A moment bootstrap for the extended Hubbard model on the stacked honeycomb lattice at n = 1

Spin-½ electrons move on an infinite three-dimensional lattice with sites A and B in each cell. Each cell's bonds, with the far end's cell offset in brackets, are of two types:
  α: A–B, B–A(1,0,0), B–A(0,1,0)
  β (between layers): A–A(0,0,1), B–B(0,0,1)
Each site has five bonds.

  H = Σ_bonds [−t T_ij + V q_i q_j] + Σ_sites (U/2) q_i²,

with T_ij = Σ_σ (c†_iσ c_jσ + h.c.) and q_i = n_i − 1. Here t = 1, V = 2 and U = 1. There is n = 1 electron per site, and e is the ground-state energy per site. Which families of operators raise the lower bound on e most?

Bounds on e are rounded outwards (lower ones down, upper ones up). Gaps and percentages come from the rounded bounds.

For any operators O_a, the matrix ⟨O_a† O_b⟩ is positive semidefinite. The expectation values (moments) of a ground state averaged over the symmetries of H, particle–hole included, obey this. So the least energy of all symmetric moments that do, and that have the given density, is a lower bound, which a sum of squares certifies. Sites are named by position, so B100 is site B of cell (1,0,0). The equation of motion
  [c↑(A111), H] = −[c↑(B011) + c↑(B101) + c↑(A110) + c↑(B111) + c↑(A112)] + (n↓(A111) − ½) c↑(A111) + 2 [q(B011) + q(B101) + q(A110) + q(B111) + q(A112)] c↑(A111)
suggests which O to try.

Positive density matrices on single bonds, kept throughout, give e ≥ −7.7330. At that optimum the amplitudes g = ⟨c†_i↑ c_j↑⟩ around a site have Σg² = 5 × 0.456² ≈ 1.040, above Pauli's limit ⟨n↑⟩(1 − ⟨n↑⟩) = 0.500 × 0.500 ≈ 0.250. Operators are taken from windows: those of radius 0 to 2, counted in bonds, around the sites A000 A001 hold 2, 10 and 30 sites. Taking as O every c_i and c†_i in the largest window gives −6.3200. That optimum has Σg² = 5 × 0.201² ≈ 0.202. The site is empty, spin up, spin down or doubly occupied with probabilities 0.479, 0.021, 0.021 and 0.479, for which Cauchy–Schwarz allows 0.021(√0.479 + √0.479)² ≈ 0.040, so no state has these moments. Adding b_iσ = (2n_i,−σ − 1)c_iσ gives −5.3397. With windows of radius 0, 1 and 2 this bound is −7.7330, −5.4222 and −5.3397.

Upper bounds come from trial states. Uncorrelated sites, filled at random so as to minimize just the on-site terms, have energy 0. A Hartree–Fock state in a doubled cell (densities that differ by up to 1.93 on equivalent sites) gives e ≤ −4.7864. Separate rods holding 7/10 of the bonds, in matrix-product states of bond dimension 50, give e ≤ −3.3056. A gap is the distance from a lower bound to −4.7864, relative to the energy 4.7864 gained over the uncorrelated sites.

Each round now tries every remaining family and keeps the best. One-site operators fill the window of radius 2, and the others that of radius 1, which has 12 bonds. Here a pair i, j is a bond; a triple i, j, k is any three connected sites; l is two bonds from i; S is the spin. Adjoints and all spin components are included. The 4-site ρ is the density matrix of the sites A000 B000 A001 B001. A ground state also has ⟨[H, O]⟩ = 0, which is tried for number-conserving O of low degree whose equation needs no new moments. Each entry is the rise of the rounded lower bound, in percent of the distance 0.5533 from −5.3397 to the upper bound, and 0 stands for anything under 0.05.
family | new moments at first | round 1 | round 2 | round 3 | round 4 | round 5 | round 6
{n_i, n_i², S_i, c†_i c_j} | 125 | 35.8 | 4.9 | 0.1 | 0.1 | 0.7 | kept
{c_i c_i, c_i c_j} | 44 | 0 | 0 | 0 | 0 | 0 | 0
q_i c_j | 59 | 82.5 | kept | kept | kept | kept | kept
S_i c_j | 72 | 18.4 | 5.3 | 0 | 0 | 0.2 | 0.4
c†_i c_j c_j | 58 | 7.2 | 3.3 | 0.3 | 0.3 | kept | kept
S_i S_j | 27 | 0 | 0 | 0 | 0 | 0 | 0
S_i b_j | 72 | 18.4 | 0.9 | 0 | 0 | 0 | 0
q_i q_j c_k | 397 | 0 | 0 | 0 | 0 | 0.1 | 0.6
c†_i c_l | 86 | 0 | 0 | 0 | 0 | 0 | 0.2
c_i c_l | 49 | 0 | 0 | 0 | 0 | 0 | 0
q_i c_l | 115 | 1.2 | 11.7 | kept | kept | kept | kept
S_i c_l | 163 | 0.5 | 0.6 | 0.3 | kept | kept | kept
4-site ρ | 160 | 25.6 | 0.9 | 0 | 0 | 0 | 0
⟨[H, O]⟩ = 0 | 0 | no equations | no equations | no equations | no equations | no equations | 0.2
Once q_i c_j is in, the gain from q_i c_l grows from 1.2% to 11.7%. Once c†_i c_j c_j is in, the gain from {n_i, n_i², S_i, c†_i c_j} grows from 0.1% to 0.7%. Most of what {n_i, n_i², S_i, c†_i c_j} offered in round 1 is also supplied by q_i c_j. Most of what 4-site ρ offered in round 1 is also supplied by q_i c_j.

In the ladder each row adds to those above it. The last columns are some uncertified means at one optimum. Sums and limits use their unrounded values.
added | moments | largest matrix | seconds for this solve alone | lower bound | gap | q_i² | T_ij on α | q_i q_j on α | T_ij on β | q_i q_j on β | Σg² | its Cauchy–Schwarz limit
bonds only | 13 | 4 | <0.1 | −7.7330 | 62% | 0.705 | 1.824 | −0.705 | 1.824 | −0.705 | 1.040 | 0.208
c_i | 25 | 30 | <0.1 | −6.3200 | 32% | 0.958 | 0.804 | −0.958 | 0.804 | −0.958 | 0.202 | 0.040
b_i | 48 | 60 | <0.1 | −5.3397 | 12% | 0.879 | 0.573 | −0.879 | 0.525 | −0.879 | 0.096 | 0.106
q_i c_j | 107 | 84 | <0.1 | −4.8832 | 2.0% | 0.955 | 0.294 | −0.926 | 0.294 | −0.923 | 0.027 | 0.043
q_i c_l | 239 | 124 | 0.3 | −4.8183 | 0.67% | 0.963 | 0.251 | −0.936 | 0.247 | −0.935 | 0.019 | 0.035
S_i c_l | 515 | 164 | 0.9 | −4.8165 | 0.63% | 0.964 | 0.251 | −0.936 | 0.245 | −0.935 | 0.019 | 0.035
c†_i c_j c_j | 639 | 188 | 2 | −4.8150 | 0.60% | 0.962 | 0.250 | −0.936 | 0.244 | −0.935 | 0.019 | 0.037
{n_i, n_i², S_i, c†_i c_j} | 745 | 188 | 2 | −4.8111 | 0.52% | 0.962 | 0.246 | −0.936 | 0.243 | −0.936 | 0.019 | 0.036
q_i q_j c_k | 1258 | 266 | 7 | −4.8079 | 0.45% | 0.962 | 0.245 | −0.936 | 0.243 | −0.935 | 0.019 | 0.036
all the others at once | 1905 | 314 | 17 | −4.7966 | 0.21% | 0.965 | 0.237 | −0.938 | 0.234 | −0.938 | 0.017 | 0.033
A spin with five neighbours has Σ_j S_i·S_j ≥ −1.75. In the row 'b_i', a site holds a spin with probability 0.121, which allows −0.212, yet the sum is −0.238. The later rows respect this to 0.01.

From the bound −4.8079 after round 6, leaving out c_i costs 0.0553; q_i c_j costs 0.0230; c†_i c_j c_j costs 0.0080; q_i c_l costs 0.0073; {n_i, n_i², S_i, c†_i c_j} costs 0.0065; b_i costs 0.0062; q_i q_j c_k costs 0.0032; S_i c_l costs 0.0004.

The gap 0.0102 of the best bound splits among the terms of H by the difference of their uncertified means:
term | coefficient per site | mean in the bound | in the best trial state | part of the gap
q_i² | 0.5 | 0.96544 | 0.96780 | 0.00118
T_ij on α bonds | −1.5 | 0.23717 | 0.22495 | 0.01833
q_i q_j on α bonds | 3 | −0.93824 | −0.94193 | −0.01107
T_ij on β bonds | −1 | 0.23363 | 0.22341 | 0.01022
q_i q_j on β bonds | 2 | −0.93758 | −0.94185 | −0.00854
These approximate parts add up to 0.01012.

Result: −4.7966 ≤ e ≤ −4.7864, a gap of 0.21%.